Vibrational levels v = 0 to 7 of ²⁶Mg³¹P⁺

The ³Σ⁻ state of ²⁶Mg³¹P⁺, not rotating and with electron spin ignored, is modelled in cm⁻¹ on the whole line by

H = −2.338 d²/dx² + V, V = 11760y² + 300y³ − 200y⁴ − 300y⁵ + 200y⁶, y = 1 − e⁻ˣ < 1.

Here x = 1.4(r − 2.477) for a bond length r in Å, and the reduced mass 14.13 u gives the kinetic coefficient K = 2.338. V was fitted to CCSD(T)/def2-TZVPP energies from 2.17 to 2.96 Å (rms error 0.6 cm⁻¹ about its unrounded minimum) and made to keep a single well outside that range; the rounded numbers define H.

Enclose the eigenvalues E₀ < … < E₇. Could a single Morse curve have these 8 levels? All claims are about this model, not about experiment.

Bounds, including derived ones and any figure marked "at least", are rounded outwards (lower ones down, upper ones up). Unless stated otherwise, widths and differences come from the printed numbers.

A lower bound on E₇ from a trial function needs one on E₈ first. The Morse curve M = 11700(y + 0.003)² − 11 lies under V, since V − M ≈ 10.89 − 70.2y + 60y² + 300y³ − 200y⁴ − 300y⁵ + 200y⁶ is never negative for y ≤ 1 (Sturm's theorem). Its levels, 331.7769(v + ½) − 2.338(v + ½)² − 11, are lower bounds by the min–max principle: E₀ ≥ 154.3, E₁ ≥ 481.4, E₂ ≥ 803.8, E₃ ≥ 1121.5, E₄ ≥ 1434.6, E₅ ≥ 1743.0, E₆ ≥ 2046.7, E₇ ≥ 2345.8 and E₈ ≥ 2640.1.

As trial functions take φ_v = exp(−(70.46 − v)x − 70.87e⁻ˣ) L_v^(140.92 − 2v)(141.74e⁻ˣ), with L a Laguerre polynomial. They are the eigenfunctions of a Morse curve close to 11743(y + 0.00127)², and their mean energies ε and variances σ² are rational. Kato's inequalities, ε − σ²/(β − ε) ≤ E_v ≤ ε + σ²/(ε − α) for E_(v−1) ≤ α < ε < β ≤ E_(v+1), pass each level's best bound so far to its neighbour. Going down, the first step is 2357.0107 − 18.65/(2640.1 − 2357.0107) for E₇. Going up from E₀ ≤ 165.230, the first step is 492.2306 + 8.819/327.0006 for E₁.

v | ε | σ² | lower | upper
0 | 165.2292 | 4.100 | 165.216 | 165.230
1 | 492.2306 | 8.819 | 492.203 | 492.258
2 | 814.6097 | 8.820 | 814.581 | 814.638
3 | 1132.3619 | 7.201 | 1132.338 | 1132.385
4 | 1445.4824 | 6.171 | 1445.462 | 1445.503
5 | 1753.9669 | 7.215 | 1753.943 | 1753.991
6 | 2057.8110 | 11.23 | 2057.773 | 2057.848
7 | 2357.0107 | 18.65 | 2356.944 | 2357.074

Lehmann's method uses all functions at once: if (H − λ)(H − 2640.1) is negative on a j-dimensional space, at least j levels lie between λ and 2640.1, and as at most 8 lie below that, E_(8−j) > λ. Take exp(−(63.46 + k)x − 70.87e⁻ˣ) for k = 0, …, N − 1, which span φ₀ to φ₇ at N = 8. With Ritz values from above, the widths for some of the levels, in parts per million of the fundamental (327.0 cm⁻¹), are as follows. The first row is the table above, and the others are taken before rounding. Only the first row's time includes optimizing the exponents.

functions | E₀ | E₁ | E₃ | E₅ | E₆ | E₇ | time
one each | 43 | 170 | 140 | 150 | 230 | 400 | 800 ms
N = 8 | <0.001 | <0.001 | 0.60 | 19 | 40 | 150 | 8 ms
N = 12 | <0.001 | <0.001 | <0.001 | <0.001 | 0.015 | 0.60 | 10 ms
N = 16 | <0.001 | <0.001 | <0.001 | <0.001 | <0.001 | <0.001 | 20 ms

For v = 2, 3 and 4, ε is provably below E_v (by up to 0.0029), so the mean alone would have been a false upper bound. The best of these enclosures for ²⁶Mg³¹P⁺, rounded outwards, are:

v | E_v | E_v − 2E_(v−1) + E_(v−2)
0 | [165.21712, 165.21713] | –
1 | [492.22833, 492.22834] | –
2 | [814.61208, 814.61209] | [−4.62748, −4.62744]
3 | [1132.36480, 1132.36481] | [−4.63105, −4.63101]
4 | [1445.48296, 1445.48297] | [−4.63458, −4.63454]
5 | [1753.96300, 1753.96301] | [−4.63814, −4.63810]
6 | [2057.80140, 2057.80141] | [−4.64166, −4.64162]
7 | [2356.99467, 2356.99468] | [−4.64515, −4.64511]

A Morse spectrum has equal second differences, so these levels are not one. Extrapolating it from the lowest three gives 21E₂ − 35E₁ + 15E₀ for v = 7. That lies in [2357.11858, 2357.11929], and is too high by at least 0.12 cm⁻¹.

Gaps and ratios use the printed bounds unless stated. Intermediate decimals and uncertified values are each rounded from full precision.